Band bottom of a hexagonal array of antidots with plane group p3

A particle in the infinite continuum has H = −∇²/(4π²) + V. The cell is spanned by two unit vectors 120° apart. With centres in fractional coordinates, V = 3 in discs of radius 0.12 centred at (0.15, 0.65), (0.35, 1/2) and (1/2, 0.85); V = 3 in discs of radius 0.06 centred at (1/3, 2/15), (0.8, 2/3) and (13/15, 0.2); and V = 0 elsewhere. Bound its least energy E₀.

Bounds are rounded outwards (lower ones down, upper ones up), and each term in a sum's upper bound is rounded up. Percentage widths come from the printed numbers.

The discs fill f = 3×π×0.12²/(√3/2) ≈ 0.156712 and 3×π×0.06²/(√3/2) ≈ 0.039178 of the cell. So ⟨V⟩ ≈ 0.58767, its variance is σ² ≈ 1.4177, and 0 ≤ E₀ ≤ 0.588. Wave vectors are listed in the reciprocal basis, so exp(2πi G·r) is periodic for integers G = (h, j), and |G|² = (4/3)[h² + hj + j²]. The ground state is periodic, and every wave but the constant has kinetic energy t = |G|² ≥ 4/3. Temple's bound is ⟨V⟩ − σ²/(4/3 − ⟨V⟩) ≥ −1.32, no better than min V. Capping all those t at 4/3 lowers H to 4/3 + V minus 4/3 times the projector on the constant. So E is a lower bound if 4/3 + V − E is positive, with harmonic mean at least 4/3. At E = 0.189 that mean is 1/(0.156712/(4/3 + 2.811) + 0.039178/(4/3 + 2.811) + 0.80411/(4/3 − 0.189)) ≈ 1.3334.

The Fourier coefficients are V(G) = Σ V f F S, where F = 2J₁(x)/x at x = 2π|G| × radius, and S is the mean of exp(−2πi G·r) over the centres. Let w sum |V(G)|² over a set of equivalent G, so that by Parseval the w total σ². Off the constant, H ≥ t, so by the Schur complement any E below 4/3 with Σ w/(t − E) ≤ ⟨V⟩ − E is a lower bound. Try E = 0.199, with F and w calculated from unrounded values:

G | count | t | x | F | S | w | w/(t − 0.199) ≤
(1, 0) | 6 | 4/3 | 0.87, 0.44 | 0.908, 0.976 | −0.333 − 0.539i, 0.159 + 0.276i | 0.32897 | 0.2901
(1, 1) | 6 | 4 | 1.51, 0.75 | 0.741, 0.931 | 0.103 + 0.317i, −0.348 − 0.274i | 0.03892 | 0.0103
(2, 0) | 6 | 16/3 | 1.74, 0.87 | 0.666, 0.908 | 0.127, −0.471 + 0.816i | 0.04619 | 0.0090
(1, 2) | 6 | 28/3 | 2.30, 1.15 | 0.468, 0.843 | −0.410 − 0.690i, −0.081 − 0.383i | 0.27414 | 0.0301
(2, 1) | 6 | 28/3 | 2.30, 1.15 | 0.468, 0.843 | 0.616 + 0.056i, 0.373 + 0.121i | 0.18210 | 0.0200
(3, 0) | 6 | 12 | 2.61, 1.31 | 0.358, 0.801 | −0.333 − 0.206i, −0.206 | 0.04142 | 0.0036
(2, 2) | 6 | 16 | 3.02, 1.51 | 0.221, 0.741 | −0.476 + 0.830i, 0.832 + 0.023i | 0.04992 | 0.0032
(1, 3) | 6 | 52/3 | 3.14, 1.57 | 0.182, 0.722 | 0.783 − 0.029i, −0.258 + 0.579i | 0.02525 | 0.0015
(3, 1) | 6 | 52/3 | 3.14, 1.57 | 0.182, 0.722 | −0.243 − 0.363i, 0.631 − 0.066i | 0.01447 | 0.0009

The remaining 0.4163, or 29% of σ², has t ≥ 64/3 and adds at most 0.0197. The total, 0.3884, is under ⟨V⟩ − E ≥ 0.3886, so E₀ ≥ 0.199, which beats 0.189.

Now keep all waves below t = Λ, and write [g] for a function's matrix in them. Schur's bound subtracts ([V²] − [V]²)/(Λ − E) from [V]. Capping the kinetic energy at Λ replaces [V] by [1/(Λ + V − E)]⁻¹ − Λ + E, since a positive g is at least [1/g]⁻¹. Either way, E is a lower bound if t plus that matrix has no eigenvalue below E.

waves | Λ | Ritz (upper) | Schur | capped | width/(⟨V⟩ − E₀) | time
1 | 4/3 | 0.59 | −0.29 | 0.18 | 196% | 4 ms
7 | 4 | 0.43 | 0.21 | 0.29 | 67% | 5 ms
19 | 28/3 | 0.412 | 0.340 | 0.354 | 28% | 6 ms
73 | 28 | 0.3811 | 0.3724 | 0.3729 | 3.9% | 19 ms
199 | 76 | 0.3783 | 0.3767 | 0.3767 | 0.76% | 0.1 s
595 | 676/3 | 0.37798 | 0.37765 | 0.37765 | 0.16% | 3.3 s

So 0.37765 ≤ E₀ ≤ 0.37798. The table's percentages take ⟨V⟩ − E₀ as 0.20969. From 73 waves on, the width falls about as Λ^−1.5. The Ritz state has kinetic energy 0.13, and 4.6% and 3.7% of its weight in the two sets of discs, which fill 16% and 3.9%.

Second-order perturbation theory has Σw/t ≈ 0.24673 + 0.00973 + 0.00866 + 0.02937 + 0.01951 + 0.00345 + 0.00312 + 0.00146 + 0.00083, plus at most 0.0196. Its energy, in [0.245, 0.265], is provably too low.

At other strengths:

V scaled by | ⟨V⟩ | capped, one wave | E₀ from 199 waves
−1 | −0.588 | −2.050 | [−1.0464, −1.0422]
0.25 | 0.147 | 0.098 | [0.1286, 0.1288]
1 | 0.588 | 0.189 | [0.3767, 0.3783]
4 | 2.351 | 0.239 | [0.776, 0.788]